A donor with 21 nuclei, in a field

An electron spin 1/2 has H = 200 Sᶻ + Σ A S·I (model values, MHz) with 1 × ²⁰⁹Bi (I = 9/2, A = 60), 4 × ²⁹Si (I = 1/2, A = 8), 4 × ²⁹Si (I = 1/2, A = 5), 6 × ²⁹Si (I = 1/2, A = 4) and 6 × ²⁹Si (I = 1/2, A = 1). Bound the lowest energy E at M = Sᶻ + Σ Iᶻ = −11, 0 and 5.

Bounds are rounded outwards (lower ones down, upper ones up), and the pieces' minima and the coefficients in Hψ/ψ are rounded down. Gains and percentages come from the printed bounds.

A star of bonds has no sign problem, so by Perron–Frobenius each group's total spin K is maximal in the lowest state, K = (9/2, 2, 2, 3, 3). Give each a piece A S·K + βSᶻ − μm, with m = Sᶻ + Kᶻ. These sum to H − μM if Σβ = 200 + 4μ, and then E ≥ μM + the sum of their minima. Their lower Breit–Rabi levels are −A/4 − μm − ½√(A²(K+½)² + 2Aβm + β²), or AK/2 ± β/2 − μm in the stretched states m = ±(K+½). With μ = 0, β = (149, 23, 14, 11, 3) gives E ≥ −229.314 − 21.242 − 13.106 − 12.587 − 3.261 = −279.51 at every M.

Barta's bound is E ≥ min Hψ/ψ for any ψ > 0, with the off-diagonal elements made negative. View a group as 2K qubits with n up, and take ψ = Π zⁿ. To the diagonal energy, flip-flops add −Σ|A|z(2K − n)/2 with the electron up, and −Σ|A|n/(2z) with it down.

M = −11. The basis state Sᶻ = −1/2, Kᶻ = (−1/2, −2, −2, −3, −3) gives E ≤ −(200 − 60×1/2 − 8×2 − 5×2 − 4×3 − 1×3)/2 = −64.5. With μ = −15 the minima are:
  A = 60, β = 149, at m = −1: −15 − 15 − ½√(300² − 17880 + 149²) ≥ −183.559
  A = 8, β = 7, at m = −5/2 (stretched): 8 − 3.5 − 37.5 ≥ −33.000
  A = 5, β = −3, at m = −5/2 (stretched): 5 + 1.5 − 37.5 ≥ −31.000
  A = 4, β = −1, at m = −7/2 (stretched): 6 + 0.5 − 52.5 ≥ −46.000
  A = 1, β = −12, at m = −5/2: −0.25 − 37.5 − ½√(3.5² + 60 + 12²) ≥ −45.103
So E ≥ −183.559 − 33.000 − 31.000 − 46.000 − 45.103 + 165 = −173.662. With z = (0.68, 0.057, 0.035, 0.028, 0.0068), Hψ/ψ is at least:
  electron up, Σn = 3: −240.719 + 50.4n₁ + 4.228n₂ + 2.587n₃ + 2.056n₄ + 0.503n₅, least at (0, 0, 0, 0, 3): −239.21
  electron down, Σn = 4: 55.5 − 74.118n₁ − 74.176n₂ − 73.929n₃ − 73.429n₄ − 74.03n₅, least at (0, 4, 0, 0, 0): −241.204
So E ≥ −241.204 by Barta. Diagonalizing 105 states certifies [−171.565, −171.564], with ⟨Kᶻ⟩ ≈ (−0.94, −1.95, −1.98, −2.98, −3.00).

M = 0. The basis state Sᶻ = −1/2, Kᶻ = (9/2, 2, 0, −3, −3) gives E ≤ −(200 + 60×9/2 + 8×2 − 4×3 − 1×3)/2 = −235.5. With μ = −2.7 the minima are:
  A = 60, β = 107.2, at m = 4: −15 + 10.8 − ½√(300² + 51456 + 107.2²) ≥ −199.743
  A = 8, β = 26, at m = 1/2: −2 + 1.35 − ½√(20² + 208 + 26²) ≥ −18.567
  A = 5, β = 26, at m = −1/2: −1.25 − 1.35 − ½√(12.5² − 130 + 26²) ≥ −15.850
  A = 4, β = 29, at m = −5/2: −1 − 6.75 − ½√(14² − 580 + 29²) ≥ −18.439
  A = 1, β = 1, at m = −7/2 (stretched): 1.5 − 0.5 − 9.45 ≥ −8.450
So E ≥ −199.743 − 18.567 − 15.850 − 18.439 − 8.450 = −261.049. With z = (1.4, 1.4, 1.4, 1, 1), Hψ/ψ is at least:
  electron up, Σn = 14: −484.9 + 72n₁ + 9.6n₂ + 6n₃ + 4n₄ + n₅, least at (0, 0, 2, 6, 6): −442.9
  electron down, Σn = 15: 55.5 − 51.429n₁ − 6.858n₂ − 4.286n₃ − 4n₄ − n₅, least at (9, 4, 2, 0, 0): −443.365
So E ≥ −443.365 by Barta. Diagonalizing 2062 states certifies [−253.734, −253.733], with ⟨Kᶻ⟩ ≈ (4.42, 1.90, −0.11, −2.76, −3.00).

M = 5. The basis state Sᶻ = −1/2, Kᶻ = (9/2, 2, 2, 0, −3) gives E ≤ −(200 + 60×9/2 + 8×2 + 5×2 − 1×3)/2 = −246.5. With μ = −1.8 the minima are:
  A = 60, β = 122, at m = 4: −15 + 7.2 − ½√(300² + 58560 + 122²) ≥ −209.942
  A = 8, β = 20, at m = 3/2: −2 + 2.7 − ½√(20² + 480 + 20²) ≥ −17.189
  A = 5, β = 19, at m = 1/2: −1.25 + 0.9 − ½√(12.5² + 95 + 19²) ≥ −12.722
  A = 4, β = 29, at m = 1/2: −1 + 0.9 − ½√(14² + 116 + 29²) ≥ −17.078
  A = 1, β = 2.8, at m = −7/2 (stretched): 1.5 − 1.4 − 6.3 ≥ −6.200
So E ≥ −209.942 − 17.189 − 12.722 − 17.078 − 6.200 − 9 = −272.131. With z = (1.5, 3.6, 6.4, 8.2, 1), Hψ/ψ is at least:
  electron up, Σn = 19: −683.5 + 75n₁ + 18.4n₂ + 18.5n₃ + 18.4n₄ + n₅, least at (0, 4, 3, 6, 6): −438
  electron down, Σn = 20: 55.5 − 50n₁ − 5.112n₂ − 2.891n₃ − 2.244n₄ − n₅, least at (9, 4, 4, 3, 0): −433.244
So E ≥ −438 by Barta. Diagonalizing 1224 states certifies [−263.888, −263.887], with ⟨Kᶻ⟩ ≈ (4.44, 1.96, 1.83, 0.23, −3.00).

Each bound's distance from the upper end of E's enclosure, relative to that end's gain below the basis state. The last two bounds optimize a log ψ that is quadratic in the n's:
M | gain | pieces | Barta | quadratic, lower | quadratic, upper
−11 | 107.064 | 2.0% | 65% | −171.609 (0.042%) | −171.564 (<0.01%)
0 | 18.233 | 40% | 1040% | −262.18 (46%) | −253.698 (0.19%)
5 | 17.387 | 47% | 1001% | −271.36 (43%) | −263.872 (0.086%)